A one-dimensional mixture of one Bose gas and two Fermi gases with contact repulsion

Spinless particles fill an infinite line, with ħ = 1, total density 1 and pair potentials λc δ(x − x′). We bound the ground-state energy per particle, E, at λ = 0.02, 0.2, 1 and 5.

Species | Density | Mass | c with A | c with B | c with C
A (boson) | 0.2 | 1 | 2 | 2 | 0
B (fermion) | 0.4 | 5 | 2 | – | 2
C (fermion) | 0.4 | 1.25 | 0 | 2 | –

Bounds on E and e(γ) are rounded outwards (lower ones down, upper ones up). Gaps come from the printed numbers.

A Lieb–Liniger gas of density n, inverse mass μ and coupling g has the energy density μn³e(γ)/2, with γ = g/(μn). Here e rises from γ at weak coupling to π²/3, and is enclosed from its integral equation, at the unrounded γ. The lowest state of any symmetry is bosonic, so this is a lower bound for any set of species that share μ and g. Split H into such pieces, where the μ's of those that hold a species add to at most its 1/mass, and the g's of those that hold a pair to at most its λc. The pieces' energies add to a lower bound. Like fermions never meet, so their coupling counts as ∞.

λ | Piece | n | μ | g | γ | e(γ) ≥ | Energy
0.02 | AB | 0.6 | 0.013 | 0.04 | 5.13 | 1.789 | 0.00251
0.02 | BC | 0.8 | 0.012 | 0.04 | 4.17 | 1.618 | 0.00497
0.02 | B | 0.4 | 0.175 | ∞ | ∞ | 3.289 | 0.01842
0.02 | C | 0.4 | 0.788 | ∞ | ∞ | 3.289 | 0.08294
So E ≥ 0.1088.
0.2 | AB | 0.6 | 0.099 | 0.4 | 6.73 | 2.011 | 0.0215
0.2 | BC | 0.8 | 0.101 | 0.4 | 4.95 | 1.760 | 0.0455
0.2 | C | 0.4 | 0.699 | ∞ | ∞ | 3.289 | 0.0736
So E ≥ 0.140.
1 | BC | 0.8 | 0.2 | 2 | 12.5 | 2.461 | 0.1260
1 | A | 0.2 | 1 | 2 | 10.0 | 2.310 | 0.0092
1 | C | 0.4 | 0.6 | ∞ | ∞ | 3.289 | 0.0631
So E ≥ 0.198. Unused coupling: AB 2.
5 | BC | 0.8 | 0.2 | 10 | 62.5 | 3.089 | 0.1582
5 | A | 0.2 | 1 | 10 | 50.0 | 3.042 | 0.0122
5 | C | 0.4 | 0.6 | ∞ | ∞ | 3.289 | 0.0631
So E ≥ 0.233. Unused coupling: AB 10.

From above, a group of species shares one Lieb–Liniger wavefunction, with μ averaged over its particles and g over its pairs. Groups that overlap are independent, and add the mean field λc n n′ for each two of their species. Separate domains divide the line; n is then the density inside one, and its energy is weighted by its share.

λ | Group | Domain (share) | n | μ | g | γ | e(γ) ≤ | Energy
0.02 | A | 1 (1) | 0.2 | 1 | 0.04 | 0.200 | 0.1647 | 0.00066
0.02 | B | 1 (1) | 0.4 | 0.2 | ∞ | ∞ | 3.290 | 0.02106
0.02 | C | 1 (1) | 0.4 | 0.8 | ∞ | ∞ | 3.290 | 0.08422
Mean field adds 0.00960, so E ≤ 0.1156.
0.2 | A | 1 (1) | 0.2 | 1 | 0.4 | 2.00 | 1.051 | 0.0042
0.2 | B | 1 (1) | 0.4 | 0.2 | ∞ | ∞ | 3.290 | 0.0211
0.2 | C | 1 (1) | 0.4 | 0.8 | ∞ | ∞ | 3.290 | 0.0842
Mean field adds 0.0960, so E ≤ 0.206.
1 | A | 1 (0.62) | 10/31 | 1 | 2 | 6.20 | 1.946 | 0.0202
1 | C | 1 (0.62) | 20/31 | 0.8 | ∞ | ∞ | 3.290 | 0.2191
1 | B | 2 (0.38) | 20/19 | 0.2 | ∞ | ∞ | 3.290 | 0.1458
So E ≤ 0.386.
5 | A | 1 (0.62) | 10/31 | 1 | 10 | 31.0 | 2.905 | 0.0302
5 | C | 1 (0.62) | 20/31 | 0.8 | ∞ | ∞ | 3.290 | 0.2191
5 | B | 2 (0.38) | 20/19 | 0.2 | ∞ | ∞ | 3.290 | 0.1458
So E ≤ 0.396.

Method | λ = 0.02 | λ = 0.2 | λ = 1 | λ = 5
E ≥, pieces of one species (0.02 s per λ) | 0.1059 | 0.109 | 0.114 | 0.117
E ≥, pieces of up to two species (0.04 s) | 0.1088 | 0.140 | 0.198 | 0.233
E ≥, pieces of up to three species (0.05 s) | 0.1088 | 0.140 | 0.198 | 0.233
E ≤, all independent | 0.1156 | 0.206 | 0.595 | 2.518
E ≤, one group | 0.9870 | 0.987 | 0.987 | 0.987
E ≤, all apart | 0.4136 | 0.515 | 0.659 | 0.796
E ≤, best grouping | 0.1156 | 0.206 | 0.386 | 0.396
best gap/upper bound | 5.9% | 32% | 49% | 41%